The saturation field of the spin-1 XXZ comb with biquadratic exchange

Each cell n ∈ ℤ has spins aₙ and bₙ of length 1 (ħ = 1), and

H = H₀ − h Sᶻ_total, with H₀ = Σₙ [aˣₙaˣₙ₊₁ + aʸₙaʸₙ₊₁ + 3 aᶻₙaᶻₙ₊₁ − 0.75 (aˣₙbˣₙ + aʸₙbʸₙ) − 2.25 aᶻₙbᶻₙ − (aₙ·aₙ₊₁)²].

Bracket h_sat, the least h at which the polarized state is a ground state.

Bounds and percentage ranges are rounded outwards (lower ends down, upper ends up), but values after ≈ are rounded to the nearest. Excesses come from the printed numbers.

The polarized state has ⟨H₀⟩ = 3 × 1 − 2.25 × 1 − 1 = −0.25 per cell. A magnon (one spin lowered by a step) of momentum k costs an eigenvalue of h + T, where the Hermitian matrix T has

T_aa = −3.75 + 2 cos k, T_bb = 2.25, T_ab = −0.75.

With u = cos k, det(h + T) = h² + 2uh − 1.5h + 4.5u − 9. This is h² + 0.5h − 4.5 at k = 0 and h² − 3.5h − 13.5 at k = π. Over all k, the largest root in h occurs at k = π. Below it a magnon lowers the energy, so h_sat ≥ h₁ = (7 + √265)/4 ≈ 5.81971.

N magnons that change H₀ by E prove h_sat ≥ −E/N. A site named twice is lowered twice. On Bloch sums of the magnon pairs a₁a₁, a₁b₁, a₁a₂ and a₁a₃ with momentum 0, H₀ changes by [[−11.5, −0.75, 4, 0], [−0.75, −3.75, 0, 0], [4, 0, −5.5, 2], [0, 0, 2, −7.5]], with lowest level at most −13.6805, so h_sat ≥ 6.8402, above h₁. Each row below limits the span from the first magnon to the last, in sites ordered a₁, b₁, a₂, …, which cramps the larger N.

N | greatest span | states | momentum | mean span | h_sat ≥ | above h₁?
2 | 48 | 98 | 0 | 0.6 | 6.8665 | yes
3 | 24 | 648 | π | 12.5 | 6.4808 | yes
4 | 12 | 860 | 0 | 8.2 | 6.6612 | yes
5 | 8 | 756 | π | 7.3 | 5.2936 | no
6 | 6 | 432 | 0 | 5.0 | 4.4574 | no

The two magnons favour a₁a₁ (74%), a₁a₂ (22%) and a₁a₃ (3.0%), with the rest spread over other configurations.

From above, H is the sum of the translates of

K = aˣ₁aˣ₂ + aʸ₁aʸ₂ + 3 aᶻ₁aᶻ₂ − (3/4) (aˣ₁bˣ₁ + aʸ₁bʸ₁) − (9/4) aᶻ₁bᶻ₁ − (a₁·a₂)² − h[(1/2) (aᶻ₁ + aᶻ₂) + bᶻ₁],

whose polarized state lies below all its states with 1, 2, 3 and 4 magnons beyond h ≈ 6.776, 8.16205, 3.666 and 2.725 respectively (no larger number needs more than the highest of these), so h_sat ≤ 8.163. Longer runs of sites, and added terms that cancel between translates, give these upper bounds:

best cluster tried of each length | equal shares | best terms added | excess over 6.8665 | time
a₁b₁a₂ | 8.163 | 7.252 | 5.6% | 0.04 s
a₁…b₂ | 7.250 | 7.250 | 5.6% | 0.06 s
a₁…a₃ | 8.659 | 7.025 | 2.3% | 0.2 s
b₁…a₄ | 8.674 | 7.025 | 2.3% | 1 s

So 6.8665 ≤ h_sat ≤ 7.025, which exceeds h₁ by 17.9 to 20.8%. The lower bound comes from the row with N = 2 and greatest span 48, and the upper from the row a₁…a₃, by separate certificates that are not printed.

With coupling g on (aₙ·aₙ₊₁)², and 2, 3 and 4 magnons kept within spans of only 32, 16 and 10 sites, which can understate or hide their binding:

g | h₁ | reached at | from 2 to 4 magnons | best upper bound on b₁…a₄
−0.25 | (7 + √265)/4 ≈ 5.8197 | k = π | not needed | 5.8198
−0.5 | (7 + √265)/4 ≈ 5.8197 | k = π | not needed | 5.8198
−1.5 | (7 + √265)/4 ≈ 5.8197 | k = π | 8.0804 (N = 2) | 8.2581
−2 | (7 + √265)/4 ≈ 5.8197 | k = π | 9.3122 (N = 2) | 9.4977
−3 | (7 + √265)/4 ≈ 5.8197 | k = π | 11.7933 (N = 2) | 11.9850